The magnetization curve of the spin-½ Heisenberg comb with two-spin teeth

Each cell n ∈ ℤ has spins aₙ, bₙ and cₙ of length ½ (ħ = 1), and

H = H₀ − h Sᶻ_total, with H₀ = Σₙ [aₙ·aₙ₊₁ + aₙ·bₙ + bₙ·cₙ].

Bound M, the ground state's Sᶻ per cell, for h ≥ 0.

Bounds on energies, M and h are rounded outwards (lower ones down, upper ones up). Widths come from the printed bounds.

Let e(h) be the ground-state energy per cell. At h = 1.5, the translates of

K = 0.55 a₁·a₂ + 0.45 a₂·a₃ + 0.45 a₁·b₁ + 0.55 a₂·b₂ + 0.35 b₁·c₁ + 0.65 b₂·c₂ − 0.55 aᶻ₁ − 0.8 aᶻ₂ − 0.15 aᶻ₃ − 0.65 bᶻ₁ − 0.85 bᶻ₂ − 0.55 cᶻ₁ − 0.95 cᶻ₂

add up to H. The lowest sectors of K begin at −1.803 for total Sᶻ = ½ (35 states), −1.926 for 3/2 (21), −1.93302 for 5/2 (7) and −1.5 for 7/2 (1). So e(1.5) ≥ −1.934.

Below, L ≤ e comes in the same way from clusters of up to ten spins, with the best added operator that cancels between translates. These are separate certificates, which are not printed, and L(1.5) = −1.891 improves on the bound from K. A matrix-product state with ⟨H₀⟩ ≤ ε and magnetization m (both rounded safely) gives e ≤ U = ε − hm, rounded up. Reversing all spins shows that M ≥ 0 for h > 0. A ground state at h is a trial state at h′, so (h′ − h)M ≤ U(h) − L(h′), and the best h′ on each side gives the last column. A cluster certificate proves M = 1.5 for h > 2.662.

h | ε | m | U | L | proved M
0 | −1.3147 | 0 | −1.3147 | −1.357 | within ±0.12
0.25 | −1.307 | 0.0577 | −1.3214 | −1.357 | 0 to 0.20
0.5 | −1.2665 | 0.1614 | −1.3472 | −1.37 | 0 to 0.31
0.75 | −1.1032 | 0.4142 | −1.4138 | −1.4227 | 0.17 to 0.53
1 | −1.0373 | 0.5 | −1.5373 | −1.5458 | 0.458 to 0.553
1.25 | −0.8876 | 0.6222 | −1.6653 | −1.6755 | 0.48 to 0.91
1.5 | −0.4442 | 0.9486 | −1.8671 | −1.891 | 0.76 to 1.12
1.75 | −0.2344 | 1.0792 | −2.123 | −2.147 | 0.92 to 1.22
2 | −0.0915 | 1.1556 | −2.4027 | −2.428 | 1.02 to 1.28
2.25 | 0.0649 | 1.2291 | −2.7005 | −2.731 | 1.10 to 1.35
2.5 | 0.2951 | 1.3256 | −3.0189 | −3.042 | 1.18 to 1.43
2.75 | 0.75 | 1.5 | −3.375 | −3.375 | 1.5

The trial magnetization rises at every step of this grid until it saturates.

At h = 1.25, the rows 0.75 and 1.5 give (−1.4227 + 1.6653)/0.5 ≤ M ≤ (−1.6653 + 1.891)/0.25. That interval depends on the cluster (a run of sites in the order a₁, b₁, c₁, a₂, …) as follows. The row a₁…a₃ beats the −1.934 of K on the same cluster, because K has only simple weights and no other added operator.

best of up to three clusters of each length, by the sum of both L | L(0.75) | L(1.5) | M(1.25) | width, as a part of saturation | time
a₁…a₂ | −1.62 | −2.129 | 0.09 to 1.5 | 94% | 0.07 s
a₁…b₂ | −1.596 | −2.083 | 0.13 to 1.5 | 91% | 0.09 s
a₁…c₂ | −1.576 | −2.081 | 0.17 to 1.5 | 89% | 0.1 s
a₁…a₃ | −1.449 | −1.916 | 0.43 to 1.01 | 39% | 0.3 s
a₁…b₃ | −1.44 | −1.899 | 0.45 to 0.94 | 33% | 0.5 s
c₁…b₄ | −1.433 | −1.898 | 0.46 to 0.94 | 32% | 2 s
first table (up to 10 spins) | −1.4227 | −1.891 | 0.48 to 0.91 | 29% | 12 s

The rounded table can't prove an exactly flat plateau, but it limits how wide one can be. A state of magnetization M has ⟨H₀⟩ ≥ L + hM for every row of the first table. To be a ground state it must lie at or below every trial energy, which is possible only between the fields listed here for chosen values of M.

M | ⟨H₀⟩ ≥ | lowest h | highest h
0 | −1.357 | 0 | (−1.2665 + 1.357)/0.1614 ≤ 0.57
1/2 | −1.0458 | (−1.0458 + 1.1032)/(0.5 − 0.4142) ≥ 0.66 | (−0.8876 + 1.0458)/(0.6222 − 0.5) ≤ 1.30
1 | −0.391 | (−0.391 + 0.8876)/(1 − 0.6222) ≥ 1.31 | (−0.0915 + 0.391)/(1.1556 − 1) ≤ 1.93